Which operators carry a lower bound: one C–C σ bond and one C–O σ bond of cyclopropanone with its O–C2 bond stretched to 1.55 Å

Cyclopropanone (C₃H₄O, SMILES O=C1CC1, with its heavy atoms numbered from the left), with its O–C2 bond stretched from 1.19 to 1.55 Å. Bond lengths in Å: C2–C4 1.46. We keep 4 electrons in 4 localized RHF/6-31G orbitals, and freeze the other 26. Filled in the mean field: 1 = σ(C2–C4), 2 = σ(O–C2). Empty: 3 = σ*(O–C2), 4 = σ*(C2–C4).

Let a_p and b_p remove an up and a down electron from orbital p, and E_pq = a_p†a_q + b_p†b_q. Then H = Σ h_pq E_pq + ½ Σ (pq|rs) (E_pq E_rs − δ_qr E_ps) is defined by these rounded integrals, with h_pq = h_qp and (pq|rs) = (qp|rs) = (rs|pq). Any others are set to zero. That can drop small repulsion integrals, apart from their mean field, which we add to h. With that and the rounding, this H is only a model of the active space. Energies are in millihartree.
h11 = −2230, h22 = −2210, h33 = −1419, h44 = −1288, h12 = −85, h13 = 23, h14 = −211, h23 = 171, h24 = −20, h34 = 72
(11|11) = 684, (11|22) = 381, (11|33) = 367, (11|44) = 622, (22|22) = 678, (22|33) = 645, (22|44) = 391, (33|33) = 671, (33|44) = 378, (44|44) = 616
(12|12) = 15, (13|13) = 16, (14|14) = 152, (23|23) = 187, (24|24) = 22, (34|34) = 20
(11|12) = 12, (11|13) = 18, (11|14) = 19, (11|23) = −97, (11|24) = 36, (11|34) = −8, (22|12) = 8, (22|13) = −29, (22|14) = 101, (22|23) = 10, (22|24) = −31, (22|34) = 18, (33|12) = 2, (33|13) = −28, (33|14) = 94, (33|23) = 67, (33|24) = −27, (33|34) = 16, (44|12) = 4, (44|13) = 20, (44|14) = 5, (44|23) = −97, (44|24) = 24
(12|13) = −12, (12|14) = 21, (12|23) = −16, (12|24) = 11, (12|34) = −11, (13|14) = −16, (13|23) = −10, (13|24) = −7, (13|34) = 11, (14|23) = −39, (14|24) = −10, (14|34) = 15, (23|24) = −2, (23|34) = −14, (24|34) = −17

E₀ is the lowest energy of this finite-basis H for N↑ = 2 up and N↓ = 2 down electrons. Write u_p = a_p†a_p and d_p = b_p†b_p for the occupations. ⟨H⟩ is linear in the moments, the expectation values of normal-ordered products, which make up the reduced density matrices (RDMs). As H is real, we can take the state to be real, so that a product and its adjoint have the same moment. We also average every state over exchanging up and down, so that ⟨d1⟩ = ⟨u1⟩ and so on. Minimizing ⟨H⟩ over all values of the moments that meet a chosen set of necessary conditions is a semidefinite program, and gives a lower bound (the variational 2-RDM method, or bootstrap).

The N-representability conditions that we impose are:
- Sum rules: ⟨(N↑ − 2)X⟩ = ⟨(N↓ − 2)X⟩ = 0, where X is 1, a_p†a_q or b_p†b_q.
- Box bounds: a product of occupations has a moment between 0 and 1, and any other moment is within ±0.5.
- ⟨A†A⟩ ≥ 0 for each single operator A that is a product of one or two creators or annihilators.
- The square O†O has ⟨O†O⟩ ≥ 0 for every real combination O of the operators in a chosen basis, so that their moment matrix ⟨A†B⟩ is positive semidefinite. It has a block for each way of changing N↑ and N↓, up to exchanging them: a†a (with b†b and 1), a†b, aa, ba, a†a†, a†b†, a and a†. Complete blocks give the P (pair), Q (hole pair) and G (particle–hole) conditions.

This H is small enough to diagonalize, so we do that first. To make a trial state, we take the main kets of the exact lowest state, and optimize and round their amplitudes. This trial state, which we don't normalize, gives an upper bound. In its kets, pq creates the singlet pair a_p†b_q† + a_q†b_p†, and pp creates a_p†b_p†.
ψ = 500|11 22⟩ − 61|11 33⟩ − 41|22 44⟩ + 8|14 23⟩ + 7|22 34⟩ − 5|12 33⟩ + 5|33 44⟩ + 4|11 23⟩ − 4|11 44⟩ − 4|22 33⟩ + 3|11 34⟩ − 3|12 44⟩ + 2|13 24⟩
Its energy is U ≈ −6062.554, and its correlation energy, counted from its first ket, is 39. The orbitals hold 1.98, 1.97, 0.03 and 0.01 electrons, each rounded separately. By the gap we mean U minus the lower bound, and by a gain or loss a rise or fall of the lower bound. We also use E₀ to judge our progress and decide when to stop.

We start with all 101 operators in the basis. The bound is then −6063.228, and the gap is 0.674. Adding the T1 and T2 conditions as well, ⟨O†O + OO†⟩ ≥ 0 for every cubic O, would leave 0.094. The question is which of our operators the bound needs, if we let the gap grow to a limit of about 16. Choices are made before rounding, and ties or very near ties are broken arbitrarily. Gains, losses and computed bounds follow from the rounded gaps, so a very small gain or loss shows as zero. Moments, matrix entries, weights and other diagnostics are each rounded from unrounded values, so they can disagree in the last digits, or show as zero when small. Numbers are computed in floating point unless they are called proved. Proved bounds are rounded outwards, and the windows between them come from the printed numbers, as do percentages. By the minimizer we mean the optimal moments, taken near their analytic centre if they aren't unique.

Leaving aside the smallest blocks:
block | operators | gap without it | gap with no other block
a†a | 33 | 30.0 | 6.85
a†b | 16 | 1.976 | 316
aa | 6 | 0.674 | 3057
ba | 16 | 1.509 | 447
a†a† | 6 | 0.674 | 3057
a†b† | 16 | 1.357 | 546

The dual solution is a certificate: it writes ⟨H⟩ as the bound plus nonnegative terms, such as weighted squares. A term's slack is its value in ψ, so the slacks add up to the gap and show where the bound, or ψ, falls short. In a tight certificate, an operator's square can therefore have a large weight only if the operator nearly annihilates ψ. A certificate's split into squares isn't unique, so squares that we quote in different places can come from different splits.

These are some of the certificate's main squares:
weight | operator | slack
561 | u2 + 0.97 u3 + 0.5 d3 − 1.45 + … | 0.15
546 | b1†b4 + 0.71 a1†a4 − 0.19 d3 + 0.16 + … | 0.06
464 | a2†a3 + 0.77 b2†b3 + 0.14 d3 − 0.14 + … | 0.08
423 | d2 + 0.93 d3 + 0.31 a1†a4 − 0.99 + … | 0.08
239 | a2†b2† + 0.19 a1†b1† + 0.12 a3†b3† − 0.11 a2†b3† + … | 0.03
155 | b2†b3 − 0.16 b1†b3 + 0.13 u3 + 0.12 a3†a2 + … | 0.02
To see why u2 and the constant go together, note that u2|11 22⟩ = |11 22⟩. So this ket of ψ is annihilated by u2 − 1. Its square averages to 0.015 in ψ, against 1.0 for u2 alone.
Since b1†b4 takes an electron from the nearly empty σ*(C2–C4), it nearly annihilates ψ, and its square averages to only 0.0073 there.
Since a2†a3 puts an electron into the nearly full σ(O–C2), it nearly annihilates ψ, and its square averages to only 0.015 there.

We first remove the whole of blocks aa, a†a†, a and a†, which leaves a gap of 0.779. We then try removing each operator in turn, and drop a2†a4, u4, d4, a1†b2, a1†b3, a4†b2, a4†b3, b3a1, b4a1, b3a2, b4a2, b4a3, b3a4, a1†b2†, a1†b3†, a1†b4†, a2†b1†, a2†b3†, a2†b4†, a3†b1† and a4†b2†, which add little. That leaves a gap of 0.855. From here we remove one operator at a time. Removing an operator is like adding an infinite ε to its diagonal entry in the moment matrix. As ε grows, the bound falls at the rate Z, the operator's diagonal entry in the certificate's Gram matrix. But Z shrinks as other operators take over, at first over the range r = −Z/(dZ/dε). So Zr is a rough guide to the loss. It is usually too low, and far too low if the others can't take over fully. One extra solve gives Z and r for every operator, from the interior-point solver's Hessian on the central path at a barrier weight of gap/200. The first time, we try every removal by solving again. After that we try the four with the least Zr, five at random, and those that lost least when last tried. We take the one that loses least, and the tables show it with a random sample of the others that we tried.

Next we remove these, with the gap after each: a2†b1 → 0.865; a3†b4† → 0.881; a4†b3† → 0.892; b1a2 → 0.911; a3†b1 → 0.929; a3†b4 → 0.938; a3†a1 → 0.951; a2†b4 → 0.963; b2a1 → 0.980; b1a3 → 1.007.

With 50 operators left, the gap is 1.007. We try 9 removals, and show 6.
operator | Z | r | Zr | loss
a4†a2 | 0.040 | 0.59 | 0.024 | 0.051
b2†b3 | 419 | 0.000028 | 0.012 | 0.344
a1†b4 | 97 | 0.00036 | 0.035 | 0.676
a2†b2 | 46 | 0.00044 | 0.020 | 22.04
a3†b3† | 2.3 | 0.034 | 0.078 | 0.523
a4†b1† | 29 | 0.00049 | 0.014 | 0.052
We remove a4†a2, which moves an electron from σ(O–C2) to σ*(C2–C4).

Next we remove a3†b2†, which leaves a gap of 1.115.

With 48 operators left, the gap is 1.115. We try 11 removals, and show 8.
operator | Z | r | Zr | loss
u1 | 17 | 0.0013 | 0.022 | 0.074
a3†a2 | 7.6 | 0.0019 | 0.014 | 0.378
a3†a4 | 66 | 0.00079 | 0.052 | 0.330
b1†b4 | 321 | 0.000059 | 0.019 | 0.427
b2†b3 | 404 | 0.000035 | 0.014 | 0.324
a3†b3 | 51 | 0.00089 | 0.045 | 0.213
b2a4 | 6.3 | 0.010 | 0.063 | 0.088
a4†b1† | 16 | 0.0014 | 0.022 | 0.072
We remove a4†b1†, which puts a pair into σ(C2–C4) and σ*(C2–C4).
The new minimizer has ⟨a1†b4†b2a2⟩ = −0.0017 (0.0000 in ψ; coefficient 44 in ⟨H⟩, counting every term with this moment). For A = a2†b2†, B = a4†b1† and C = a3†b3†,
⟨A†A⟩ = 1 − 2⟨u2⟩ + ⟨u2d2⟩ = 0.0156
⟨A†B⟩ = ⟨a1†b4†b2a2⟩ = −0.0017, ⟨B†B⟩ = 1 − ⟨u1⟩ − ⟨u4⟩ + ⟨u1d4⟩ = 0.0006
⟨A†C⟩ = ⟨a2†b2†b3a3⟩ = −0.121, ⟨B†C⟩ = ⟨a1†b4†b3a3⟩ = 0.000, ⟨C†C⟩ = 1 − 2⟨u3⟩ + ⟨u3d3⟩ = 0.98
So O = A + B + 0.12C has ⟨O†O⟩ = −0.0021, against 0.00088 in ψ.

With 47 operators left, the gap is 1.187. We try 11 removals, and show 8.
operator | Z | r | Zr | loss
u1 | 17 | 0.0015 | 0.026 | 0.086
a1†a2 | 25 | 0.0018 | 0.045 | 0.517
a3†a2 | 7.0 | 0.0020 | 0.014 | 0.403
b1†b4 | 284 | 0.000060 | 0.017 | 0.424
b2†b3 | 374 | 0.000037 | 0.014 | 0.358
b1a1 | 1.4 | 0.12 | 0.17 | 0.632
b2a3 | 118 | 0.0017 | 0.20 | 1.015
b2a4 | 6.3 | 0.011 | 0.069 | 0.101
We remove u1, which counts the up electrons in σ(C2–C4).
The new minimizer has ⟨d1a2†a4⟩ = −0.005 (0.000 in ψ; coefficient 144 in ⟨H⟩) and ⟨a1†a3⟩ = 0.0028 (0.0001 in ψ; coefficient 92 in ⟨H⟩). For A = a1†a3, B = u1, C = d1 and D = b2†b4,
⟨A†A⟩ = ⟨u3⟩ − ⟨u1u3⟩ = 0.0020
⟨A†B⟩ = ⟨a1†a3⟩ = 0.00280, ⟨B†B⟩ = ⟨u1⟩ = 0.9916
⟨A†C⟩ = ⟨d1a1†a3⟩ = 0.00057, ⟨B†C⟩ = ⟨u1d1⟩ = 0.99059, ⟨C†C⟩ = ⟨u1⟩ = 0.9916
⟨A†D⟩ = ⟨a1†b4†b2a3⟩ = 0.0009, ⟨B†D⟩ = ⟨d1a2†a4⟩ = −0.0051, ⟨C†D⟩ = ⟨u1a2†a4⟩ = −0.0041, ⟨D†D⟩ = ⟨u4⟩ − ⟨u2u4⟩ = 0.0017
So O = A − 0.9B + 0.9C − 0.7D has ⟨O†O⟩ = −0.0021, against 0.0014 in ψ.

With 46 operators left, the gap is 1.273. We try 16 removals, and show 8.
operator | Z | r | Zr | loss
a3†a2 | 7.2 | 0.0026 | 0.019 | 0.425
u3 | 676 | 0.00033 | 0.22 | 126.7
a4†a3 | 13 | 0.0069 | 0.090 | 0.247
b1†b2 | 22 | 0.0025 | 0.055 | 0.156
b1†b4 | 277 | 0.000074 | 0.020 | 0.417
b4†b2 | 0.19 | 1.3 | 0.25 | 0.428
a1†b1 | 36 | 0.0016 | 0.058 | 0.234
b1a4 | 107 | 0.0017 | 0.18 | 0.848
We remove b1†b2, which moves an electron from σ(O–C2) to σ(C2–C4).

With 45 operators left, the gap is 1.429. We try 11 removals, and show 8.
operator | Z | r | Zr | loss
b1†b4 | 250 | 0.00016 | 0.040 | 2.37
b2†b3 | 330 | 0.000072 | 0.024 | 1.001
d3 | 469 | 0.0010 | 0.47 | 1.203
b4†b3 | 16 | 0.017 | 0.27 | 0.510
a1†b1 | 30 | 0.0012 | 0.036 | 0.129
a2†b2 | 54 | 0.00031 | 0.017 | 22.08
a4†b1 | 0.91 | 0.063 | 0.057 | 0.707
a4†b4† | 0.77 | 0.12 | 0.092 | 0.446
We remove a1†b1, which flips the spin in σ(C2–C4).
The new minimizer has ⟨a1†b3†b1a3⟩ = −0.0015 (−0.0001 in ψ; coefficient 32 in ⟨H⟩) and ⟨a1†b2†b1a2⟩ = −0.0011 (0.0003 in ψ; coefficient 30 in ⟨H⟩). For A = a1†b1, B = a2†b2 and C = a3†b3,
⟨A†A⟩ = ⟨u1⟩ − ⟨u1d1⟩ = 0.0009
⟨A†B⟩ = −⟨a1†b2†b1a2⟩ = 0.0011, ⟨B†B⟩ = ⟨u2⟩ − ⟨u2d2⟩ = 0.0003
⟨A†C⟩ = −⟨a1†b3†b1a3⟩ = 0.0015, ⟨B†C⟩ = −⟨a2†b3†b2a3⟩ = −0.0004, ⟨C†C⟩ = ⟨u3⟩ − ⟨u3d3⟩ = 0.0007
So O = A − 0.9B − 0.9C has ⟨O†O⟩ = −0.0036, against 0.0012 in ψ.

Next we remove a3†b3, which leaves a gap of 1.735.

With 43 operators left, the gap is 1.735. We try 12 removals, and show 8.
operator | Z | r | Zr | loss
a3†a2 | 8.0 | 0.0038 | 0.030 | 0.753
a4†a3 | 18 | 0.010 | 0.18 | 0.394
b3†b1 | 0.51 | 1.2 | 0.61 | 0.985
b3†b4 | 53 | 0.0026 | 0.14 | 0.340
a1†b4 | 94 | 0.00040 | 0.038 | 0.554
a2†b2 | 51 | 0.00035 | 0.018 | 22.05
a2†b3 | 118 | 0.00043 | 0.051 | 0.606
a4†b4 | 60 | 0.00044 | 0.026 | 22.01
We remove b3†b4, which moves an electron from σ*(C2–C4) to σ*(O–C2).
The new minimizer has ⟨a3†b4†b3a4⟩ = −0.0072 (0.000 in ψ; coefficient 40 in ⟨H⟩), ⟨a3†b3†b4a4⟩ = 0.0047 (0.0017 in ψ; coefficient 40 in ⟨H⟩), ⟨u3⟩ = 0.016, ⟨u4⟩ = 0.0086 and ⟨u3u4⟩ = 0.0023. For O = a3†a4 + b3†b4 − 0.5 a4†a3 − 0.5 b4†b3,
⟨O†O⟩ = 2[⟨u4⟩ − ⟨u3u4⟩] + 0.5[⟨u3⟩ − ⟨u3u4⟩] + 2.5⟨a3†b4†b3a4⟩ − 2⟨a3†b3†b4a4⟩ = 0.0126 + 0.0069 − 0.0180 − 0.0094 = −0.0079, against 0.020 in ψ.

With 42 operators left, the gap is 2.075. We try 13 removals, and show 7.
operator | Z | r | Zr | loss
a1†a2 | 68 | 0.010 | 0.68 | 6.10
a1†a4 | 1163 | 0.0012 | 1.4 | 164.8
b2†b3 | 288 | 0.00011 | 0.032 | 181.2
b4†b2 | 0.23 | 1.2 | 0.28 | 0.411
a2†b2 | 50 | 0.00036 | 0.018 | 22.06
a1†b1† | 47 | 0.00093 | 0.044 | 0.569
a4†b4† | 0.72 | 0.16 | 0.12 | 0.396
We remove a4†b4†, which puts a pair into σ*(C2–C4). That makes b4a4 matter more: its loss rises from 24.73 to 45.5.
The new minimizer has ⟨a2†b2†b4a4⟩ = −0.034 (−0.008 in ψ; coefficient 44 in ⟨H⟩) and ⟨a1†b1†b2a2⟩ = −0.0001 (0.0018 in ψ; coefficient 30 in ⟨H⟩). For A = a1†b1†, B = a2†b2†, C = a3†b3† and D = a4†b4†,
⟨A†A⟩ = 1 − 2⟨u1⟩ + ⟨u1d1⟩ = 0.0085
⟨A†B⟩ = ⟨a1†b1†b2a2⟩ = −0.0001, ⟨B†B⟩ = 1 − 2⟨u2⟩ + ⟨u2d2⟩ = 0.0158
⟨A†C⟩ = ⟨a1†b1†b3a3⟩ = −0.019, ⟨B†C⟩ = ⟨a2†b2†b3a3⟩ = −0.121, ⟨C†C⟩ = 1 − 2⟨u3⟩ + ⟨u3d3⟩ = 0.98
⟨A†D⟩ = ⟨a1†b1†b4a4⟩ = −0.088, ⟨B†D⟩ = ⟨a2†b2†b4a4⟩ = −0.034, ⟨C†D⟩ = ⟨a3†b3†b4a4⟩ = 0.01, ⟨D†D⟩ = 1 − 2⟨u4⟩ + ⟨u4d4⟩ = 0.99
So O = A + B + 0.1C + 0.1D has ⟨O†O⟩ = −0.0084, against 0.0018 in ψ.

With 41 operators left, the gap is 2.471. We try 11 removals, and show 6.
operator | Z | r | Zr | loss
d1 | 6.8 | 0.012 | 0.082 | 20.05
b2†b3 | 296 | 0.00015 | 0.044 | 181.2
b4†b1 | 8.8 | 0.080 | 0.70 | 0.89
a4†b4 | 158 | 0.00030 | 0.047 | 22.01
a1†b1† | 7.8 | 0.013 | 0.10 | 0.265
a3†b3† | 1.9 | 0.072 | 0.14 | 0.265
We remove a1†b1†, which puts a pair into σ(C2–C4).
The new minimizer has ⟨a1†b1†b2a2⟩ = −0.006 (0.002 in ψ; coefficient 30 in ⟨H⟩). For A = a2†b2†, B = a1†b1† and C = a3†b3†,
⟨A†A⟩ = 1 − 2⟨u2⟩ + ⟨u2d2⟩ = 0.0156
⟨A†B⟩ = ⟨a1†b1†b2a2⟩ = −0.0059, ⟨B†B⟩ = 1 − 2⟨u1⟩ + ⟨u1d1⟩ = 0.008
⟨A†C⟩ = ⟨a2†b2†b3a3⟩ = −0.123, ⟨B†C⟩ = ⟨a1†b1†b3a3⟩ = −0.025, ⟨C†C⟩ = 1 − 2⟨u3⟩ + ⟨u3d3⟩ = 0.98
So O = A + 0.7B + 0.1C has ⟨O†O⟩ = −0.0070, against 0.0055 in ψ.

Next we remove these, with the gap after each: a2†b2† → 2.736; a3†b3† → 2.736; b4†b2 → 3.07.

With 37 operators left, the gap is 3.07. We try 12 removals, and show 5.
operator | Z | r | Zr | loss
a2†b2 | 16 | 0.0016 | 0.026 | 21.99
a2†b3 | 117 | 0.00061 | 0.071 | 0.89
a4†b1 | 1.2 | 0.14 | 0.17 | 0.88
a4†b4 | 151 | 0.00044 | 0.066 | 22.01
b2a3 | 74 | 0.0013 | 0.10 | 0.57
We remove b2a3, which takes a pair from σ(O–C2) and σ*(O–C2).
The new minimizer has ⟨a1†b4†b3a2⟩ = 0.010 (0.000 in ψ; coefficient −44 in ⟨H⟩), ⟨u1d4⟩ = 0.001 and ⟨u2d3⟩ = 0.000. For O = b2a3 − b1a4,
⟨O†O⟩ = ⟨u2d3⟩ + ⟨u1d4⟩ − 2⟨a1†b4†b3a2⟩ = 0.0000 + 0.0010 − 0.0200 = −0.0190, against 0.0011 in ψ.

With 36 operators left, the gap is 3.64. We try 8 removals.
operator | Z | r | Zr | loss
b2†b1 | 29 | 0.015 | 0.44 | 27.2
d2 | 213 | 0.0023 | 0.49 | 1.63
a1†b4 | 125 | 0.0015 | 0.19 | 0.64
a2†b2 | 18 | 0.0017 | 0.031 | 22.00
a2†b3 | 64 | 0.00093 | 0.060 | 0.77
b3a3 | 213 | 0.0018 | 0.38 | 1.29
b1a4 | 32 | 0.0019 | 0.061 | 0.11
b2a4 | 8.0 | 0.0072 | 0.058 | 23.87
We remove b1a4, which takes a pair from σ(C2–C4) and σ*(C2–C4).
The new minimizer has ⟨a1†b4†b3a3⟩ = −0.0015 (0.0000 in ψ; coefficient 44 in ⟨H⟩), ⟨a2†b2†b3a3⟩ = −0.1253 (−0.120 in ψ; coefficient 374 in ⟨H⟩), ⟨u1d4⟩ = 0.0009, ⟨u2d2⟩ = 0.98, ⟨u3d3⟩ = 0.0168 and ⟨a1†b4†b2a2⟩ = −0.0017. For O = b3a3 + b1a4 + 0.13 b2a2,
⟨O†O⟩ = ⟨u3d3⟩ + ⟨u1d4⟩ + 0.0169⟨u2d2⟩ + 2⟨a1†b4†b3a3⟩ + 0.26⟨a2†b2†b3a3⟩ + 0.26⟨a1†b4†b2a2⟩ = 0.01680 + 0.00090 + 0.01656 − 0.00300 − 0.03258 − 0.00044 = −0.00176, against 0.00085 in ψ.

With 35 operators left, the gap is 3.75. We try 11 removals, and show 5.
operator | Z | r | Zr | loss
a2†a1 | 23 | 0.0094 | 0.22 | 15.18
a3†a4 | 170 | 0.014 | 2.4 | 8.40
b4†b1 | 6.1 | 0.026 | 0.16 | 0.62
a2†b2 | 18 | 0.0019 | 0.034 | 22.01
a2†b3 | 71 | 0.0010 | 0.071 | 0.80
We remove b4†b1, which moves an electron from σ(C2–C4) to σ*(C2–C4).
The new minimizer has ⟨a1†b1†b3a3⟩ = −0.031 (−0.008 in ψ; coefficient 32 in ⟨H⟩) and ⟨a1†b1†b4a3⟩ = 0.021 (0.014 in ψ; coefficient −64 in ⟨H⟩). For A = a1†a3, B = a1†a4, C = b4†b1 and D = b3†b1,
⟨A†A⟩ = ⟨u3⟩ − ⟨u1u3⟩ = 0.00173
⟨A†B⟩ = ⟨a3†a4⟩ − ⟨u1a3†a4⟩ = −0.00189, ⟨B†B⟩ = ⟨u4⟩ − ⟨u1u4⟩ = 0.00903
⟨A†C⟩ = ⟨a1†b1†b4a3⟩ = 0.0212, ⟨B†C⟩ = ⟨a1†b1†b4a4⟩ = −0.0896, ⟨C†C⟩ = ⟨u1⟩ − ⟨u1u4⟩ = 0.990
⟨A†D⟩ = ⟨a1†b1†b3a3⟩ = −0.0305, ⟨B†D⟩ = ⟨a1†b1†b4a3⟩ = 0.0212, ⟨C†D⟩ = −⟨u1a3†a4⟩ = 0.001, ⟨D†D⟩ = ⟨u1⟩ − ⟨u1u3⟩ = 0.97
So O = A − 0.9B − 0.1C + 0.05D has ⟨O†O⟩ = −0.00056, against 0.0014 in ψ.

Next we remove a1†b4, which leaves a gap of 5.18.

With 33 operators left, the gap is 5.18. We try 16 removals, and show 5.
operator | Z | r | Zr | loss
b2†b4 | 220 | 0.0082 | 1.8 | 254.4
b3†b1 | 0.65 | 1.0 | 0.65 | 1.19
a3†b2 | 6.4 | 0.16 | 1.0 | 2.73
a4†b4 | 91 | 0.00072 | 0.066 | 22.00
b3a3 | 104 | 0.0017 | 0.18 | 1.70
We remove b3†b1, which moves an electron from σ(C2–C4) to σ*(O–C2).
The new minimizer has ⟨a1†b2†b3a3⟩ = 0.028 (0.010 in ψ; coefficient −40 in ⟨H⟩) and ⟨a1†b1†b3a3⟩ = −0.05 (−0.01 in ψ; coefficient 32 in ⟨H⟩). For A = a1†a3, B = a2†a3, C = b3†b2 and D = b3†b1,
⟨A†A⟩ = ⟨u3⟩ − ⟨u1u3⟩ = 0.0028
⟨A†B⟩ = −⟨u3a1†a2⟩ = −0.0026, ⟨B†B⟩ = ⟨u3⟩ − ⟨u2u3⟩ = 0.0173
⟨A†C⟩ = ⟨a1†b2†b3a3⟩ = 0.0278, ⟨B†C⟩ = ⟨a2†b2†b3a3⟩ = −0.1263, ⟨C†C⟩ = ⟨u2⟩ − ⟨u2u3⟩ = 0.98
⟨A†D⟩ = ⟨a1†b1†b3a3⟩ = −0.046, ⟨B†D⟩ = ⟨a1†b2†b3a3⟩ = 0.028, ⟨C†D⟩ = ⟨a1†a2⟩ − ⟨u3a1†a2⟩ = 0.001, ⟨D†D⟩ = ⟨u1⟩ − ⟨u1u3⟩ = 0.97
So O = A − 0.9B − 0.15C + 0.1D has ⟨O†O⟩ = −0.0035, against 0.0081 in ψ.

With 32 operators left, the gap is 6.37. We try 13 removals, and show 8.
operator | Z | r | Zr | loss
a1†a3 | 64 | 0.0017 | 0.11 | 34.1
d1 | 36 | 0.016 | 0.58 | 39.1
d2 | 162 | 0.0026 | 0.42 | 2.14
d3 | 199 | 0.0012 | 0.24 | 0.89
a2†b2 | 23 | 0.0027 | 0.062 | 22.00
a3†b2 | 6.2 | 0.17 | 1.1 | 2.70
a4†b1 | 0.60 | 2.4 | 1.4 | 13.06
b1a1 | 3.3 | 0.37 | 1.2 | 16.82
We remove d3, which counts the down electrons in σ*(O–C2).

With 31 operators left, the gap is 7.26. We try 10 removals, and show 8.
operator | Z | r | Zr | loss
1 | 1024 | 0.0064 | 6.6 | 15.27
b1†b3 | 223 | 0.0066 | 1.5 | 188.9
d2 | 200 | 0.0036 | 0.72 | 2.24
b3†b2 | 7.2 | 0.10 | 0.72 | 7.79
a3†b2 | 5.0 | 0.22 | 1.1 | 2.55
a4†b4 | 86 | 0.0011 | 0.095 | 22.00
b2a4 | 8.9 | 0.0083 | 0.074 | 23.7
b4a4 | 348 | 0.0061 | 2.1 | 45.3
We remove d2, which counts the down electrons in σ(O–C2). That makes u2 matter more: its loss rises from 62.6 to 370.

With 30 operators left, the gap is 9.50. We try 11 removals, and show 6.
operator | Z | r | Zr | loss
b3†b2 | 7.4 | 0.11 | 0.81 | 7.74
a2†b2 | 18 | 0.018 | 0.32 | 21.8
a2†b3 | 198 | 0.013 | 2.6 | 12.33
a3†b2 | 3.9 | 0.30 | 1.2 | 2.38
a4†b4 | 41 | 0.0080 | 0.33 | 21.8
b2a4 | 8.1 | 0.012 | 0.10 | 23.9
We remove a3†b2, which moves an electron from σ(O–C2) to σ*(O–C2) and flips its spin.

Every removal that we try now would take the gap past our limit, so we stop. A check of all the removals shows that the cheapest, of b3†b2, would raise it to 19.62. We end with these 29 operators, for which the bound is −6074.43 and the gap is 11.88:
Block a†a: all but u1, a2†a4, a3†a1, a4†a2, u4, b1†b2, d2, b3†b1, d3, b3†b4, b4†b1, b4†b2 and d4
Block a†b: a2†b2, a2†b3, a4†b1, a4†b4
Block ba: b1a1, b2a2, b3a3, b2a4, b4a4

Losses don't add. Two operators that can stand in for each other lose more together than the sum, and two that need each other lose less. We try a random 40 of the 310 pairs that share an orbital or a block. These are the three that lose most relative to the sum, the two that lose least, and three more at random:
A | B | without A | without B | without both
u2 | a2†b3 | 368 | 9.95 | 555
a3†a2 | b1†b3 | 12.40 | 190.9 | 203.8
u3 | b2†b4 | 668 | 255.4 | 810
a3†a4 | b4†b3 | 31.0 | 55.8 | 140.1
d1 | b4†b3 | 46.8 | 55.8 | 134.7
a2†b3 | a4†b1 | 9.95 | 9.95 | 9.95
a4†b1 | a4†b4 | 9.95 | 21.8 | 31.7
b2a2 | b4a4 | 23.4 | 50.3 | 54.4

For comparison, a greedy search upwards from an empty basis picks these, with the gap after each: b3a2, b2a3 and b3a3 → 3185; b2a2 → 2920; b4a2 → 2747; b4a3 → 2478; b1a3 → 2220; b1a2 → 1891; b4a1 and b1a4 → 1375; b4a4 → 1044; b1a1 → 677; b2a4 → 579; b2a1 → 506; b3a4 → 463; a2†a1, a2†a3, a2†a4 and a3†a4 → 332; a4†a1 → 259.2; u2 → 217.5; u1 → 184.3; d1 → 154.0; b1†b4 → 123.1; a1†a2 and b2†b1 → 79.2; b1†b3 → 61.0; a1†a3 → 40.8; b3†b2 → 24.84.

The sum-of-squares certificate for the conditions that we chose, rounded to rational numbers and verified in exact arithmetic, proves E₀ ≥ −6074.44. These are some of its main squares:
weight | operator | slack
1020 | u2 + 0.98 u3 + 0.32 a3†a4 − 0.71 + … | 1.9
812 | b1†b4 − 0.29 a2†a3 − 0.26 b2†b3 − 0.21 b1†b3 + … | 1.6
725 | b2†b3 + 0.25 a1†a4 + 0.13 a3†a2 + 0.13 a2†a3 + … | 0.7
522 | b4a4 + 0.11 b3a3 + 0.1 b1a1 − 0.05 b2a4 + … | 0.4
175 | b3a3 + 0.14 b2a2 − 0.13 b2a4 + 0.06 b1a1 | 0.6
131 | a2†a3 + 0.56 a3†a4 − 0.47 b4†b3 + 0.44 d1 + … | 1.2
Note that b2†b3|11 33⟩ = a3†a2|11 22⟩. These kets have amplitudes −61 and 500 in ψ, so they cancel in b2†b3 + 0.12 a3†a2. Its square averages to 0.00060 in ψ, against 0.015 for b2†b3 alone.

With the trial state, we have proved −6074.44 ≤ E₀ ≤ −6062.55, a window of 11.89, or 30% of ψ's correlation energy. Our earlier diagonalization gave E₀ ≈ −6062.65, so the lower bound is off by 11.79 and the upper by 0.10.